Density-matrix bounds for FAlN⁻ as the Al–N bond stretches, (8e, 8o)

The model geometry is linear, with these bond lengths in Å: Al–N 1.69; Al–F 1.71. From there Al–N is set to r = 1.4, 1.69, 2, 2.5, 2.9, 3.4 and 4.2 Å, the pieces moving rigidly. At each point H is the Coulomb Hamiltonian of 8 electrons in the 8 natural orbitals of a ¹A₁ CASSCF/def2-SVP solution, with 11 inner orbitals (7 a₁, 2 b₁, 2 b₂) kept full. This finite model is defined by its integrals in double precision, and its lower bounds say nothing about the continuum.

Orbitals at 1.69 Å (C2v labels; main atomic weights; outer means beyond the valence shells):
1 (a₁): mainly s (σ); N 2s 84%, Al 3p 12%
2 (b₁), 3 (b₂): π(Al–N); N 2p 68%, Al 3p 31%
4 (a₁): σ(Al–N); N 2p 62%, Al 3s 32%
5 (a₁): σ*(Al–N); Al 3s 51%, N 2p 35%
6 (b₁), 7 (b₂): π*(Al–N); Al 3p 58%, N 2p 32%
8 (a₁): partly outer N sσ

E(r) is H's lowest singlet eigenvalue, in millihartree (mEh) from −395.513 hartree. The correlation energy will mean its depth below the restricted Hartree–Fock solution of H that is reached from Φ, the closed-shell determinant of these orbitals with most weight in that state. How do the lower bounds hold up along this path, and do MP2 or coupled cluster fall below them?

Energy bounds are rounded outwards (lower ones down, upper ones up), and MP2, CCSD and CCSD(T) energies towards E. The bounds' gaps, and the percentages that follow, come from the printed numbers.

⟨H⟩ is linear in the one- and two-electron density matrices (the moments), so its minimum under conditions that every state obeys is a lower bound, here certified in interval arithmetic. The minimizing moments are called the optimum. With annihilators a, occupations n = a†a and their total N, ⟨B†B⟩ ≥ 0 for any linear combination B of monomials aa (D), a†a† (Q) or a†a (G). For aaa (T1) or a†aa (T2), the three-electron terms cancel in ⟨B†B + BB†⟩ ≥ 0. The moments are spin-invariant, and obey the sum rules ⟨X(N − 8)⟩ = ⟨XS_z⟩ = 0 for X = 1 or a†a.

Full CI gives the trial state Ψ (¹A₁), which is numerically exact, so the gaps below are the lower bounds' own slack.
r | natural occupations | weight of Φ | correlation energy | E ≤
1.4 Å | 1.98 1.94 1.94 1.94 0.06 0.06 0.06 0.02 | 0.91 | 155 | −80.297
1.69 Å | 1.98 1.92 1.92 1.91 0.09 0.08 0.08 0.02 | 0.88 | 176 | −176.139
2 Å | 1.98 1.88 1.88 1.87 0.14 0.12 0.12 0.01 | 0.82 | 194 | −147.25
2.5 Å | 1.98 1.76 1.76 1.76 0.25 0.24 0.24 0.01 | 0.68 | 176 | −66.04
2.9 Å | 1.99 1.58 1.57 1.57 0.44 0.43 0.43 0.01 | 0.49 | 163 | −21.26
3.4 Å | 1.99 1.24 1.20 1.20 0.80 0.80 0.76 0.00 | 0.17 | 186 | 1.49
4.2 Å | 2.00 1.08 1.05 1.05 0.95 0.95 0.92 0.00 | 0.08 | 206 | 6.20

Lower bounds, with each gap as a share of the correlation energy:
r | DQ | DQG | DQG+T1 | DQG+T1+T2
1.4 Å | −1171 (704%) | −93.98 (8.8%) | −87.41 (4.6%) | −81.421 (0.73%)
1.69 Å | −1339 (661%) | −192.52 (9.3%) | −185.57 (5.4%) | −177.845 (0.97%)
2 Å | −1432 (662%) | −168.2 (11%) | −160.04 (6.6%) | −150.04 (1.4%)
2.5 Å | −1592 (867%) | −93.9 (16%) | −83.43 (9.9%) | −71.86 (3.3%)
2.9 Å | −1709 (1035%) | −51.4 (18%) | −40.77 (12%) | −30.43 (5.6%)
3.4 Å | −1664 (895%) | −24.3 (14%) | −13.90 (8.3%) | −5.92 (4.0%)
4.2 Å | −1764 (859%) | −13.53 (9.6%) | −4.64 (5.3%) | 1.13 (2.5%)
mean seconds | 0.07 | 0.1 | 0.2 | 1.4

Next is the DQG optimum, uncertified. An eigenvalue is the least value of a condition's mean square over B with coefficients of norm 1 (– if above −10⁻⁵). At 2.9 Å, 3.4 Å and 4.2 Å another singlet is so close that the optimum may resemble a mixture of states.
r | DQG gap | largest difference from Ψ's occupations | T1 eigenvalue | T2 eigenvalue | gap closed by T1
1.4 Å | 13.683 | 0.010 | −0.0083 | −0.011 | 48%
1.69 Å | 16.381 | 0.016 | −0.0095 | −0.014 | 42%
2 Å | 20.95 | 0.026 | −0.015 | −0.022 | 39%
2.5 Å | 27.86 | 0.063 | −0.039 | −0.053 | 38%
2.9 Å | 30.14 | 0.076 | −0.059 | −0.084 | 35%
3.4 Å | 25.79 | 0.23 | −0.089 | −0.13 | 40%
4.2 Å | 19.73 | 0.23 | −0.090 | −0.17 | 45%

At 1.69 Å, Ψ has the leading weights |22220000⟩ 0.875, |21211100⟩ 0.019, |22111010⟩ 0.019 (digits are occupations of that point's natural orbitals, in order). The DQG optimum violates T2, for example on orbitals 2, 3 [π(Al–N)], 4 [σ(Al–N)], 5 [σ*(Al–N)] and 7 [π*(Al–N)]. Take B₁ = a†₂↓a₅↑a₃↑ and B₂ = a†₂↓a₇↑a₄↑ (braces are anticommutators).
rounded mean of | Ψ | DQG
{B₁†, B₁} = (1−n₂↓)n₃↑n₅↑ + n₂↓(1−n₃↑)(1−n₅↑) = n₂↓ − n₂↓n₃↑ − n₂↓n₅↑ + n₃↑n₅↑ | 0.0341 | 0.0411
{B₂†, B₂} = (1−n₂↓)n₄↑n₇↑ + n₂↓(1−n₄↑)(1−n₇↑) | 0.0330 | 0.0285
{B₁†, B₂} = [(1−n₂↓) + n₂↓]a†₃↑a†₅↑a₇↑a₄↑ = a†₃↑a†₅↑a₇↑a₄↑ | −0.0301 | −0.0367
In the last column the cross term's size exceeds the Cauchy–Schwarz limit √(0.0411×0.0285) = 0.0342. For B = B₁ + B₂, ⟨B†B + BB†⟩ = 0.0411 + 0.0285 − 2×0.0367 = −0.0038, against 0.0069 in Ψ. Alone, this 2×2 block gives E ≥ −192.45, closing 0.4% of the gap.

That optimum also violates T1, for example on orbitals 1 [mainly s (σ)], 4 [σ(Al–N)] and 5 [σ*(Al–N)]. Take B₁ = a₄↑a₁↓a₁↑ and B₂ = a₅↓a₅↑a₄↑.
rounded mean of | Ψ | DQG
{B₁†, B₁} = n₁↑n₁↓n₄↑ + (1−n₁↑)(1−n₁↓)(1−n₄↑) = 1 − n₁↑ − n₁↓ − n₄↑ + n₁↑n₁↓ + n₁↑n₄↑ + n₁↓n₄↑ | 0.9441 | 0.9455
{B₂†, B₂} = n₄↑n₅↑n₅↓ + (1−n₄↑)(1−n₅↑)(1−n₅↓) | 0.0047 | 0.0010
{B₁†, B₂} = [n₄↑ + (1−n₄↑)]a†₁↑a†₁↓a₅↓a₅↑ = a†₁↑a†₁↓a₅↓a₅↑ | −0.0257 | −0.0571
In the last column the cross term's size exceeds the Cauchy–Schwarz limit √(0.9455×0.0010) = 0.0307. For B = B₁ + 11B₂, ⟨B†B + BB†⟩ = 0.9455 + 121×0.0010 − 22×0.0571 = −0.1897, against 0.9474 in Ψ. Alone, this 2×2 block gives E ≥ −192.47, closing 0.3% of the gap.

At 2.9 Å, where the DQG gap is largest in mEh, Ψ has the leading weights |22220000⟩ 0.487, |21121100⟩ 0.078, |21211010⟩ 0.078. The DQG optimum violates T1, for example on orbitals 2 [σ(Al–N)] and 5 [σ*(Al–N)]. For B = a₅↓a₅↑a₂↑, {B†, B} = n₂↑n₅↑n₅↓ + (1−n₂↑)(1−n₅↑)(1−n₅↓) = 1 − n₂↑ − n₅↑ − n₅↓ + n₂↑n₅↑ + n₂↑n₅↓ + n₅↑n₅↓ has the mean 0.015 in Ψ, but −0.029 in that optimum. Alone, this inequality gives E ≥ −51.0, closing 1.3% of the gap.

That optimum also violates T2, for example on orbitals 2 [σ(Al–N)] and 3, 4 [π(Al–N)]. For B = a†₂↓a₄↑a₃↑, {B†, B} = (1−n₂↓)n₃↑n₄↑ + n₂↓(1−n₃↑)(1−n₄↑) = n₂↓ − n₂↓n₃↑ − n₂↓n₄↑ + n₃↑n₄↑ has the mean 0.054 in Ψ, but −0.035 in that optimum. Alone, this inequality gives E ≥ −51.2, closing 0.7% of the gap.

At 4.2 Å, Ψ has the leading weights |22111100⟩ 0.092, |21210110⟩ 0.089, |21121010⟩ 0.089. The DQG optimum violates T1, for example on orbitals 2 [σ(Al–N)], 3, 4 [π(Al–N)], 5, 6 [π*(Al–N)] and 7 [σ*(Al–N)]. Take B₁ = a₇↑a₆↑a₃↑, B₂ = a₆↑a₅↑a₂↑ and B₃ = a₄↑a₃↑a₂↑.
rounded mean of | Ψ | DQG
{B₁†, B₁} = n₃↑n₆↑n₇↑ + (1−n₃↑)(1−n₆↑)(1−n₇↑) = 1 − n₃↑ − n₆↑ − n₇↑ + n₃↑n₆↑ + n₃↑n₇↑ + n₆↑n₇↑ | 0.167 | 0.235
{B₂†, B₂} = n₂↑n₅↑n₆↑ + (1−n₂↑)(1−n₅↑)(1−n₆↑) | 0.164 | 0.125
{B₃†, B₃} = n₂↑n₃↑n₄↑ + (1−n₂↑)(1−n₃↑)(1−n₄↑) | 0.173 | 0.006
{B₁†, B₂} = −[n₆↑ + (1−n₆↑)]a†₃↑a†₇↑a₅↑a₂↑ = −a†₃↑a†₇↑a₅↑a₂↑ | 0.111 | 0.124
{B₁†, B₃} = −[n₃↑ + (1−n₃↑)]a†₆↑a†₇↑a₄↑a₂↑ = −a†₆↑a†₇↑a₄↑a₂↑ | 0.109 | −0.065
{B₂†, B₃} = [n₂↑ + (1−n₂↑)]a†₅↑a†₆↑a₄↑a₃↑ = a†₅↑a†₆↑a₄↑a₃↑ | 0.110 | 0.060
For B = B₁ − B₂ + 2B₃, the last column gives ⟨B†B + BB†⟩ = 0.235 + 0.125 + 4×0.006 − 2×0.124 − 4×0.065 − 4×0.060 = −0.364, against 0.797 in Ψ. Alone, this 3×3 block, the better of two tried, gives E ≥ −13.49, closing 0.2% of the gap.

MP2, CCSD (iterated from the CISD amplitudes) and CCSD(T) are floating-point values for the same H, on the restricted Hartree–Fock solution that Φ relaxes to. A value below a lower bound is marked with the first rung that shows it. A – means that the method was not run, the reference being too poor, or did not converge. A ? means that the printed bounds do not decide. Unmarked values lie above E.
r | HOMO–LUMO gap (hartree) | MP2 | CCSD | CCSD(T)
1.4 Å | 0.66 | −91.8 < DQG+T1 | −77.7 | −78.1
1.69 Å | 0.54 | −200.6 < DQG | −171.8 | −172.6
2 Å | 0.49 | −159.1 < DQG+T1+T2 | −139.6 | −143.9
2.5 Å | 0.37 | 0.9 | −48.9 | −67.67 ?
2.9 Å | 0.29 | 60.5 | 12.7 | −20.23
3.4 Å | 0.20 | 115.7 | – | –
4.2 Å | 0.14 | 137.7 | 61.3 | 47.4
MP2 is below this H's exact energy at 1.4 Å, 1.69 Å and 2 Å, at 1.69 Å by at least −177.845 − (−200.6) = 22.755 mEh (13% of the correlation energy).

One point's lower bound and another's upper bound enclose E(4.2 Å) − E(1.69 Å), which the trial energies put at 182.339.
conditions | at least | at most | width over that
DQG | −13.53 − (−176.139) = 162.609 | 6.20 − (−192.52) = 198.72 | 20%
DQG+T1 | −4.64 − (−176.139) = 171.499 | 6.20 − (−185.57) = 191.77 | 11%
DQG+T1+T2 | 1.13 − (−176.139) = 177.269 | 6.20 − (−177.845) = 184.045 | 3.7%
DQG proves that 1.69 Å is the lowest of these points in this orbital space, whereas DQ cannot rule out 1.4 Å, 2 Å, 2.5 Å, 2.9 Å, 3.4 Å or 4.2 Å.